Tsirelson's bound for a Bell operator with 6 + 4 observables

Hermitian operators Aᵢ on one system and Bⱼ on another all square to 1. Let E₀ be the least mean of H over all such operators and all states. Does the bound for numbers ±1 still hold?
  (a) H = A₁(2B₁ + 2B₂ + 2B₃ + B₄) + A₂(B₁ − B₃) + A₃(B₁ − 2B₄) + A₄(2B₁ − B₄) + A₅(2B₂ − 2B₃) + A₆(B₃ + 2B₄)
  (b) H = A₁(B₁ + B₂ + B₃ + B₄) + A₂(B₁ + B₃) + A₃(B₁ − B₄) + A₄(B₁ + B₄) + A₅(B₂ + B₃) + A₆(B₃ − B₄)
  (c) H = A₁(B₁ + 3B₂ + 2B₃ + 2B₄) + A₂(B₁ − 3B₃) + A₃(B₁ + 3B₄) + A₄(3B₁ − B₄) + A₅(2B₂ − 2B₃) + A₆(B₃ + 2B₄)

Bounds are rounded outwards (lower ones down, upper ones up). Percentages come from the rounded numbers as printed.

(a) Write H = Σ AᵢCᵢ. With numbers ±1, the best A's give −Σ|Cᵢ|, and B₁ = 1 loses nothing. The signs of the B's give Σ|Cᵢ| = 12 for ++++, 12 for +++−, 12 for ++−+, 16 for ++−−, 12 for +−++, 12 for +−+−, 6 for +−−+, 14 for +−−−. So classically H ≥ −16.

For operators, with braces for anticommutators,
  C₁² = 13 + 4{B₁, B₂} + 4{B₁, B₃} + 2{B₁, B₄} + 4{B₂, B₃} + 2{B₂, B₄} + 2{B₃, B₄}
  C₂² = 2 − {B₁, B₃}
  C₃² = 5 − 2{B₁, B₄}
  C₄² = 5 − 2{B₁, B₄}
  C₅² = 8 − 4{B₂, B₃}
  C₆² = 5 + 2{B₃, B₄}
Weights are chosen roughly in proportion to 1/√⟨Cᵢ²⟩ at a numerical minimum of ⟨H⟩. The anticommutators cancel or fit into squares: W = 2C₁² + 4C₂² + 3C₃² + 3C₄² + 2C₅² + 3C₆² = 95 + 8{B₁, B₂} + 4{B₁, B₃} − 8{B₁, B₄} + 4{B₂, B₄} + 10{B₃, B₄} = 135 − [(1/9)(−8B₁ + 9B₂ − 4B₄)² + (1/9)(−4B₁ + 9B₃ − 10B₄)² + (1/9)B₁² + (1/9)B₄²] ≤ 135. As ⟨AᵢCᵢ⟩² ≤ ⟨Cᵢ²⟩, Cauchy–Schwarz gives ⟨H⟩² ≤ (1/2 + 1/4 + 1/3 + 1/3 + 1/2 + 1/3)·135 = 1215/4, and E₀ ≥ −9√15/2 ≥ −17.4285.

In a singlet, spin components along unit vectors a and b have the mean product −a·b, so an Aᵢ along Cᵢ gives minus its length. With Pauli matrices Z and X, take B₁ = Z, B₂ = Z, B₃ = −(1/2)Z − (√3/2)X, B₄ = −(1/2)Z − (√3/2)X. Then
  C₁ = (5/2)Z − (3√3/2)X, of length √13
  C₂ = (3/2)Z + (√3/2)X, of length √3
  C₃ = 2Z + √3 X, of length √7
  C₄ = (5/2)Z + (√3/2)X, of length √7
  C₅ = 3Z + √3 X, of length 2√3
  C₆ = −(3/2)Z − (3√3/2)X, of length 3
and ⟨H⟩ = −3 − 3√3 − 2√7 − √13 ≤ −17.0932, which breaks the classical bound.

Hence −17.4285 ≤ E₀ ≤ −17.0932, a gap of 31% of the trial state's violation of the classical bound (17.0932 − 16 = 1.0932).

(b) The signs of the B's give Σ|Cᵢ| = 10 for ++++, 10 for +++−, 6 for ++−+, 2 for ++−−, 6 for +−++, 6 for +−+−, 6 for +−−+, 6 for +−−−. So classically H ≥ −10.

For operators,
  C₁² = 4 + {B₁, B₂} + {B₁, B₃} + {B₁, B₄} + {B₂, B₃} + {B₂, B₄} + {B₃, B₄}
  C₂² = 2 + {B₁, B₃}
  C₃² = 2 − {B₁, B₄}
  C₄² = 2 + {B₁, B₄}
  C₅² = 2 + {B₂, B₃}
  C₆² = 2 − {B₃, B₄}
Then W = 2C₁² + 4C₂² + 6C₃² + 5C₄² + 4C₅² + 5C₆² = 56 + 2{B₁, B₂} + 6{B₁, B₃} + {B₁, B₄} + 6{B₂, B₃} + 2{B₂, B₄} − 3{B₃, B₄} = 85 − [(−B₁ − 2B₂ + 3B₃ + B₄)² + 4(−B₁ + B₂)² + 3(B₁ − B₃)²] ≤ 85. So ⟨H⟩² ≤ (1/2 + 1/4 + 1/6 + 1/5 + 1/4 + 1/5)·85 = 799/6, and E₀ ≥ −11.5398.

Take B₁ = Z, B₂ = Z, B₃ = (12/13)Z + (5/13)X, B₄ = (5/13)Z − (12/13)X. Then
  C₁ = (43/13)Z − (7/13)X, of length √1898/13
  C₂ = (25/13)Z + (5/13)X, of length 5√26/13
  C₃ = (8/13)Z + (12/13)X, of length 4√13/13
  C₄ = (18/13)Z − (12/13)X, of length 6√13/13
  C₅ = (25/13)Z + (5/13)X, of length 5√26/13
  C₆ = (7/13)Z + (17/13)X, of length √2
and ⟨H⟩ ≤ −11.4612, which breaks the classical bound.

Hence −11.5398 ≤ E₀ ≤ −11.4612, a gap of 5.4% of the trial state's violation of the classical bound (11.4612 − 10 = 1.4612).

(c) The signs of the B's give Σ|Cᵢ| = 19 for ++++, 13 for +++−, 19 for ++−+, 17 for ++−−, 17 for +−++, 15 for +−+−, 13 for +−−+, 19 for +−−−. So classically H ≥ −19.

For operators,
  C₁² = 18 + 3{B₁, B₂} + 2{B₁, B₃} + 2{B₁, B₄} + 6{B₂, B₃} + 6{B₂, B₄} + 4{B₃, B₄}
  C₂² = 10 − 3{B₁, B₃}
  C₃² = 10 + 3{B₁, B₄}
  C₄² = 10 − 3{B₁, B₄}
  C₅² = 8 − 4{B₂, B₃}
  C₆² = 5 + 2{B₃, B₄}
Then W = 2C₁² + 3C₂² + 3C₃² + 4C₄² + 4C₅² + 4C₆² = 188 + 6{B₁, B₂} − 5{B₁, B₃} + {B₁, B₄} − 4{B₂, B₃} + 12{B₂, B₄} + 16{B₃, B₄} = 245 − [(1/7)(7B₁ − 6B₂ + 5B₃ − B₄)² + (1/385)(55B₂ + 58B₃ − 90B₄)² + (1/220)(−19B₃ + 20B₄)² + (1/20)B₃²] ≤ 245. So ⟨H⟩² ≤ (1/2 + 1/3 + 1/3 + 1/4 + 1/4 + 1/4)·245 = 5635/12, and E₀ ≥ −21.6699.

Take B₁ = Z, B₂ = (4/5)Z + (3/5)X, B₃ = −(3/5)Z + (4/5)X, B₄ = X. Then
  C₁ = (11/5)Z + (27/5)X, of length √34
  C₂ = (14/5)Z − (12/5)X, of length 2√85/5
  C₃ = Z + 3X, of length √10
  C₄ = 3Z − X, of length √10
  C₅ = (14/5)Z − (2/5)X, of length 2√2
  C₆ = −(3/5)Z + (14/5)X, of length √205/5
and ⟨H⟩ ≤ −21.5353, which breaks the classical bound.

Hence −21.6699 ≤ E₀ ≤ −21.5353, a gap of 5.3% of the trial state's violation of the classical bound (21.5353 − 19 = 2.5353).